Free energy of the spin-½ anisotropic XY antiferromagnet in a field on the square lattice with two types of bond at T = 8

The infinite square lattice has sites A, B, C and D in each cell (x,y). With a bare letter meaning cell 0, the bonds of type 1 are the translates of A–B, A–B(−1,0), A–C and A–C(0,−1); those of type 2 are the translates of B–D, B–D(0,−1), C–D and C–D(−1,0). Each site has Pauli matrices X, Y, Z, and H is the sum of 2 XᵢXⱼ + YᵢYⱼ over bonds of type 1, 4 XᵢXⱼ + 2 YᵢYⱼ over bonds of type 2 and −Zᵢ over sites. Bound f = −T ln tr e^(−H/T) per site.

Bounds are rounded outwards (lower ones down, upper ones up). Gaps and their scale Δ come from the printed numbers, and Δ is rounded up.

Cover the lattice with copies of a tile of N sites. The product of their Gibbs states gives Nf ≤ −T ln tr e^(−H_tile/T) + ⟨cut bonds⟩ (Gibbs–Bogoliubov). For a lower bound, put bonds related by H's symmetries in one class, and divide each coupling in the tile by the share of its class that the tiles keep. H is then the mean of that tiling's symmetric images, and as f is concave in H, Nf is at least the scaled tile's free energy.

The tile 1 = A, 2 = B, 3 = C, 4 = D has these levels.
even number of ↓: −13.482, −4.812, −3.330, 0 (×2), 3.330, 4.812, 13.482
odd number of ↓: the characteristic polynomial has the factor E⁶ − 212E⁴ + 7904E² − 23104, and the levels are −12.842, −6.624, −2, −1.787, 1.787, 2, 6.624, 12.842
With them unrounded, the trace is e^(1.69) + e^(1.61) + e^(0.83) + e^(0.60) + e^(0.42) + … ≈ 24.146, and the cut bonds average zero, so f ≤ −6.3682. Scaling 1–2, 1–3, 2–4, 3–4 by 2 makes the trace e^(3.36) + e^(3.09) + e^(1.76) + e^(1.13) + e^(0.44) + … ≈ 68.461, so f ≥ −8.4526.

These are the bounds from the tiles found to keep the most squared coupling, with times that leave out that search.
N | bonds kept | f ≥ | f ≤ | time
4 | 4 of 8 | −8.4526 | −6.3682 | 0.01 s
8 | 10 of 16 | −7.9603 | −6.5558 | 0.03 s

Now order the sites by y, then x, then letter. Give each a shield, a few earlier sites, and let h be its bonds to earlier sites plus its field. By strong subadditivity, f is at least the mean over sites of ⟨h⟩ − T[S(site and shield) − S(shield)]. Each term alone is at least −T ln λmax(R), where R is e^(−h/T) traced over the site.
A has the earlier neighbours B(−1,0), C(0,−1), and R has eigenvalues 2.016, 2.080, 2.273, 2.337. Its shield then grows by D(−1,0), D(0,−1).
B has the earlier neighbours A, D(0,−1), and R has eigenvalues 2.097, 2.231, 2.633, 2.766. Its shield then grows by C(1,−1), D(−1,0).
C has the earlier neighbours A, D(−1,0), and R has eigenvalues 2.097, 2.231, 2.633, 2.766. Its shield then grows by B, D(1,−1).
D has the earlier neighbours C, B, and R has eigenvalues 2.016, 2.293, 3.128, 3.405. Its shield then grows by D(1,−1), C(1,−1).
So −2 ln(2.337 × 2.766 × 2.766 × 3.405) gives f ≥ −8.22. The Markov entropy decomposition instead minimizes that mean over density matrices that agree wherever their images under H's symmetries overlap, with shields grown to k sites. Its gap to the best tiling's f ≤ −6.5558 is given relative to Δ = 1.71, the most that the best lower bound lets f lie below −T ln 2.
k | unknown averages | f ≥ | gap/Δ | time
2 | 32 | −7.7891 | 72% | 0.1 s
3 | 156 | −7.3930 | 49% | 0.2 s
4 | 672 | −7.2483 | 40% | 2 s

These are some uncertified averages in the density matrices that attain those bounds.
average | k = 2 | k = 3 | k = 4
⟨XX⟩ on A, B | −0.594 | −0.474 | −0.413
⟨YY⟩ on A, B | −0.086 | −0.095 | −0.105
⟨XX⟩ on B, D | −0.621 | −0.596 | −0.556
⟨YY⟩ on B, D | −0.144 | −0.174 | −0.197
⟨Z⟩ on A | 0.096 | 0.101 | 0.103
⟨Z⟩ on B | 0.078 | 0.084 | 0.087
⟨Z⟩ on D | 0.066 | 0.070 | 0.072
⟨XX⟩ on A, D(−1,0) | 0.920 | 0.494 | 0.361
⟨XX⟩ on B(−1,0), C(0,−1) | 0.941 | 0.523 | 0.418

With translations as the only lattice symmetry, k = 3 gives −7.5232. For comparison, the high-temperature series −T ln 2 − 13T⁻¹ + (143/6)T⁻³ is no bound. It is set beside the bounds on f here.
T | k = 3 ≥ | tiles ≤ | series
32 | −22.597 | −22.440 | −22.586
16 | −11.954 | −11.606 | −11.897
8 | −7.393 | −6.555 | −7.124
4 | −6.303 | −4.627 | −5.650
2 | −6.296 | −4.176 | −4.907